The hyperfine ground state of a vacancy with 18 nuclei

A spin 1, S₁, has H = Σ A S₁·I (model values, MHz) with 3 × ¹⁴N (I = 1, A = 24), 6 × ¹⁴N (I = 1, A = 8), 3 × ¹⁴N (I = 1, A = 6), 3 × ¹¹B (I = 3/2, A = 3) and 3 × ¹¹B (I = 3/2, A = −60). Bound the lowest energy E₀.

Bounds are rounded outwards (lower ones down, upper ones up), term by term in the sums for δ. Errors come from the printed bounds.

E₀ is at least the sum of the minima of H's parts, and for spins a ≤ b a dot product lies between −a(b+1) and ab. Nucleus by nucleus, E₀ ≥ −3×24×1×(1 + 1) − 6×8×1×(1 + 1) − 3×6×1×(1 + 1) − 3×3×1×(3/2 + 1) − 3×60×1×(3/2) = −568.5.

Call the groups' total spins S₂ to S₆. A star of bonds has no sign problem, so by Perron–Frobenius the ground state has each at its largest size, K = 3×1 = 3 for S₂, 6×1 = 6 for S₃, 3×1 = 3 for S₄, 3×3/2 = 9/2 for S₅ and 3×3/2 = 9/2 for S₆. Lieb–Mattis gives its total spin, S = |3 + 6 + 3 + 9/2 − 9/2 − 1| = 11. The collinear state gives E₀ ≤ −1×(24×3 + 8×6 + 6×3 + 3×9/2 + 60×9/2) = −421.5, and group by group E₀ ≥ −24×1×(3 + 1) − 8×1×(6 + 1) − 6×1×(3 + 1) − 3×1×(9/2 + 1) − 60×1×(9/2) = −462.5.

Slice the couplings into nested layers, each with one coupling to a sum of spins S(…):
  16 S₁·S₂ ≥ −16×1×(3 + 1) = −64
  2 S₁·S(2,3) ≥ −2×1×(9 + 1) = −20
  3 S₁·S(2,3,4) ≥ −3×1×(12 + 1) = −39
  3 S₁·S(2,3,4,5) ≥ −3×1×(33/2 + 1) = −52.5
  −60 S₁·S₆ ≥ −60×1×(9/2) = −270
So E₀ ≥ −445.5.

The negative couplings give at least −270, and the positive ones can be treated better. Split S₁ into 2 spins 1/2, and minimize each alone. For spin 1/2 and A > 0 the ground state has every group up and the central spin down, mixed with single flip-flops. Its energy is −ΣAK/2 − δ, where the secular equation reads δ = Σ A²K/(2ΣAK + 2δ − A). Here 2ΣAK = 303 and A²K = 24²×3 = 1728, 8²×6 = 384, 6²×3 = 108, 3²×9/2 = 40.5. The right side falls with δ, so upper and lower bounds alternate, starting from half the largest A:
  δ ≤ 12 gives δ ≥ 1728/303 + 384/319 + 108/321 + 40.5/324 ≥ 5.702 + 1.203 + 0.336 + 0.125 = 7.366
  δ ≥ 7.366 gives δ ≤ 1728/293.732 + 384/309.732 + 108/311.732 + 40.5/314.732 ≤ 5.883 + 1.24 + 0.347 + 0.129 = 7.599
  δ ≤ 7.599 gives δ ≥ 1728/294.198 + 384/310.198 + 108/312.198 + 40.5/315.198 ≥ 5.8735 + 1.2379 + 0.3459 + 0.1284 = 7.5857
  δ ≥ 7.5857 gives δ ≤ 1728/294.1714 + 384/310.1714 + 108/312.1714 + 40.5/315.1714 ≤ 5.8742 + 1.2381 + 0.346 + 0.1286 = 7.5869
So E₀ ≥ −270 − 2×(303/4 + 7.5869) = −436.6738.

From above, couple spins of sizes a and b to c (a ⊗ b → c), step by step. In a coupled state Sᵢ acts as gᵢS(X) (projection theorem), with g = 1 at first. Joining X to Y adds the energy G times the product S(X)·S(Y), where G = Σ A gᵢgⱼ over the bonds between them:
  Align S(1,6) to 11/2: g = 2/11 for spin 1 and 9/11 for spin 9/2, inner bonds −60×4.5 = −270.
  Align S(2,3,4) to 12: g = 1/4 for spin 3 and 1/2 for spin 6.
  S(1,6) with S(2,3,4), 11/2 ⊗ 12 → 13/2: product (48.75 − 35.75 − 156)/2 = −71.5, G = 24×(2/11)×(1/4) + 8×(2/11)×(1/2) + 6×(2/11)×(1/4) = 23/11, energy −149.5; g scales by (35.75 − 71.5)/48.75 = −11/15 and 26/15.
  S(1,2,3,4,6) with S₅, 13/2 ⊗ 9/2 → 11: product (132 − 48.75 − 24.75)/2 = 29.25, G = 3×(−2/15) = −0.4, energy −11.7.
So E₀ ≤ −270 − 149.5 − 11.7 = −431.2, with S = 11.

Diagonalizing 2829 states certifies −434.53 ≤ E₀ ≤ −434.52 MHz. Measured from the upper end, and relative to the 13.02 that it gains below the collinear state, the errors are 1029% for nuclei, 215% for groups, 84% for layers, 17% for δ and 25% for the coupled state. At total Sᶻ = 11, ⟨Sᶻ⟩ ≈ −0.886 for S₁, 2.717 for S₂, 5.801 for S₃, 2.932 for S₄, 4.465 for S₅ and −4.029 for S₆.